Power iteration with two-sided bounds for two electrons on a triangle with a tail

The bonds ⟨ij⟩ are 1–2, 1–3, 2–3, 3–4. An up and a down electron hop with amplitude −t, and have energy U on the same site and V on bonded sites. Enclose the lowest eigenvalue E₀ for
  (a) t = 3 on 1–2, 1 on 3–4 and 2 elsewhere; U = −2; V = 2
  (b) t = 1; U = 6; V = 0

Bounds are rounded outwards (lower ones down, upper ones up). Percentages come from the rounded numbers as printed.

(a) Let ψ depend on the particles' sites, in the order named. No off-diagonal element is positive, so by Perron–Frobenius some ground state is nonnegative and has every symmetry. Up to the site permutation (1 2), and exchanging the electrons, the amplitudes (with their weights) are ψ₁ on [1,1] (2), ψ₂ on [1,2] (2), ψ₃ on [1,3] (4), ψ₄ on [1,4] (4), ψ₅ on [3,3] (1), ψ₆ on [3,4] (2), ψ₇ on [4,4] (1). The weight w counts the configurations that share an amplitude. H is symmetric for the squared norm Σ wψ², and ⟨H⟩ = Σ wψ(Hψ)/Σ wψ². On the amplitudes, H acts as
  (Hψ)₁ = −2ψ₁ − 6ψ₂ − 4ψ₃
  (Hψ)₂ = −6ψ₁ + 2ψ₂ − 4ψ₃
  (Hψ)₃ = −2ψ₁ − 2ψ₂ − ψ₃ − ψ₄ − 2ψ₅
  (Hψ)₄ = −ψ₃ − 3ψ₄ − 2ψ₆
  (Hψ)₅ = −8ψ₃ − 2ψ₅ − 2ψ₆
  (Hψ)₆ = −4ψ₄ − ψ₅ + 2ψ₆ − ψ₇
  (Hψ)₇ = −2ψ₆ − 2ψ₇

For any positive ψ, E₀ lies between the least and the greatest ratio Hψ/ψ (Collatz–Wielandt), taken entry by entry. A well-chosen constant minus H amplifies the ground state. Apply 3 − H repeatedly, removing common factors. Each row gives valid bounds, rounded outwards, with the first entry that sets each, and the best are kept:
ψ | Hψ | least ratio | greatest ratio
(1, 1, 1, 1, 1, 1, 1) | (−12, −8, −8, −6, −12, −4, −4) | −12.0000 (ψ₁) | −4.0000 (ψ₆)
(15, 11, 11, 9, 15, 7, 7) | (−140, −112, −102, −52, −132, −44, −28) | −10.1819 (ψ₂) | −4.0000 (ψ₇)
(185, 145, 135, 79, 177, 65, 49) | (−1780, −1360, −1228, −502, −1564, −412, −228) | −9.6217 (ψ₁) | −4.6530 (ψ₇)
The last ψ has ⟨H⟩ = (−658600 − 394400 − 663120 − 158632 − 276828 − 53560 − 11172)/(68450 + 42050 + 72900 + 24964 + 31329 + 8450 + 2401) ≤ −8.8459.

Hence −9.6217 ≤ E₀ ≤ −8.8459, a gap of 11% of the trial energy's depth below the best unsymmetrized configuration (at −2). Numerically (uncertified) E₀ ≈ −9.1390, so the lower bound has 62% of the slack.

(b) Now
  (Hψ)₁ = 6ψ₁ − 2ψ₂ − 2ψ₃
  (Hψ)₂ = −2ψ₁ − 2ψ₃
  (Hψ)₃ = −ψ₁ − ψ₂ − ψ₃ − ψ₄ − ψ₅
  (Hψ)₄ = −ψ₃ − ψ₄ − ψ₆
  (Hψ)₅ = −4ψ₃ + 6ψ₅ − 2ψ₆
  (Hψ)₆ = −2ψ₄ − ψ₅ − ψ₇
  (Hψ)₇ = −2ψ₆ + 6ψ₇

Apply 6 − H repeatedly:
ψ | Hψ | least ratio | greatest ratio
(1, 1, 1, 1, 1, 1, 1) | (2, −4, −5, −3, 0, −4, 4) | −5.0000 (ψ₃) | 4.0000 (ψ₇)
(4, 10, 11, 9, 6, 10, 2) | (−18, −30, −40, −30, −28, −26, −8) | −4.6667 (ψ₅) | −2.6000 (ψ₆)
(21, 45, 53, 42, 32, 43, 10) | (−70, −148, −193, −138, −106, −126, −26) | −3.6416 (ψ₃) | −2.6000 (ψ₇)
(196, 418, 511, 390, 298, 384, 86) | (−682, −1414, −1813, −1285, −1024, −1164, −252) | −3.5480 (ψ₃) | −2.9302 (ψ₇)
The last ψ has ⟨H⟩ = −8380596/2470276 ≤ −3.3925.

Hence −3.5480 ≤ E₀ ≤ −3.3925, a gap of 4.6% of the trial energy's depth below the best unsymmetrized configuration (at 0). Numerically E₀ ≈ −3.4067, so the lower bound has 91% of the slack.